A dodecomino in the magnetic field B = 1.2

■ ■ ■ · ·
■ ■ ■ · ■
■ ■ ■ ■ ■

These unit squares have the origin at the picture's lower left corner. Bound the lowest eigenvalue λ₁ of the continuum (−i∇ − A)², with curl A = B and hard walls.

Bounds, including that on |A|, are rounded outwards (lower ones down, upper ones up). Percentages come from the printed bounds.

The flux is 1.2×12/2π = 2.29 quanta. Take A = B(−0.8y + 1.2, 0.2x − 0.5).

hull corner | A/B | squared
(0, 0) | (1.2, −0.5) | 1.69
(5, 0) | (1.2, 0.5) | 1.69
(5, 2) | (−0.4, 0.5) | 0.41
(3, 3) | (−1.2, 0.1) | 1.45
(0, 3) | (−1.2, −0.5) | 1.69

So |A| ≤ 1.3B, and by the triangle inequality no √λₙ moves faster than 1.3 per unit of B. If the bound so carried for level n exceeds Ritz value n − 1, Lehmann–Goerisch restores tight lower bounds below n. Each step thus spends at least one level. At B = 0, where Lehmann–Goerisch starts the chain from Liu's bound on a higher level, 2.1711 ≤ λ₁ ≤ 2.1712. Each row carries one bound to the next field, checks it against the Ritz value below it, and encloses λ₁ there.

at the old B | new B | carried bound | Ritz | λ₁
λ₁₅ ≥ 21.24 | 0.12 | (√21.24 − 0.156)² ≥ 19.82 | λ₁₄ ≤ 19.70 | 2.173 to 2.174
λ₁₄ ≥ 19.68 | 0.18 | (√19.68 − 0.078)² ≥ 18.99 | λ₁₃ ≤ 18.84 | 2.175 to 2.176
λ₁₂ ≥ 18.61 | 0.3 | (√18.61 − 0.156)² ≥ 17.28 | λ₁₁ ≤ 17.16 | 2.184 to 2.185
λ₁₁ ≥ 17.10 | 0.48 | (√17.10 − 0.234)² ≥ 15.21 | λ₁₀ ≤ 15.07 | 2.204 to 2.205
λ₁₀ ≥ 15.06 | 0.61 | (√15.06 − 0.169)² ≥ 13.77 | λ₉ ≤ 13.69 | 2.224 to 2.225
λ₉ ≥ 13.66 | 0.75 | (√13.66 − 0.182)² ≥ 12.34 | λ₈ ≤ 12.23 | 2.252 to 2.253
λ₈ ≥ 12.20 | 0.79 | (√12.20 − 0.052)² ≥ 11.83 | λ₇ ≤ 11.73 | 2.261 to 2.262
λ₇ ≥ 11.70 | 0.91 | (√11.70 − 0.156)² ≥ 10.65 | λ₆ ≤ 10.55 | 2.290 to 2.291
λ₆ ≥ 10.48 | 1.02 | (√10.48 − 0.143)² ≥ 9.574 | λ₅ ≤ 9.420 | 2.320 to 2.321
λ₅ ≥ 9.339 | 1.2 | (√9.339 − 0.234)² ≥ 7.963 | λ₄ ≤ 7.473 | 2.37696 to 2.37700

After 10 steps with 1136 quintic functions (1.8 s), 2.37696 ≤ λ₁ ≤ 2.37700, a width of 0.019% of the magnetic shift, which is about 2.37700 − 2.1711 = 0.2059. Also 4.557 ≤ λ₂ ≤ 4.559 and 6.770 ≤ λ₃ ≤ 6.772. The Landau bound λ₁ ≥ B reaches 50% of λ₁, and the diamagnetic bound, which is the field-free 2.1711, reaches 91%. Uncertified, the field-free state has the position covariance C ≈ [0.303, −0.008; −0.008, 0.297], so its shift B² det C/tr C ≈ 0.216 in the best linear gauge is 1.05 times the true one.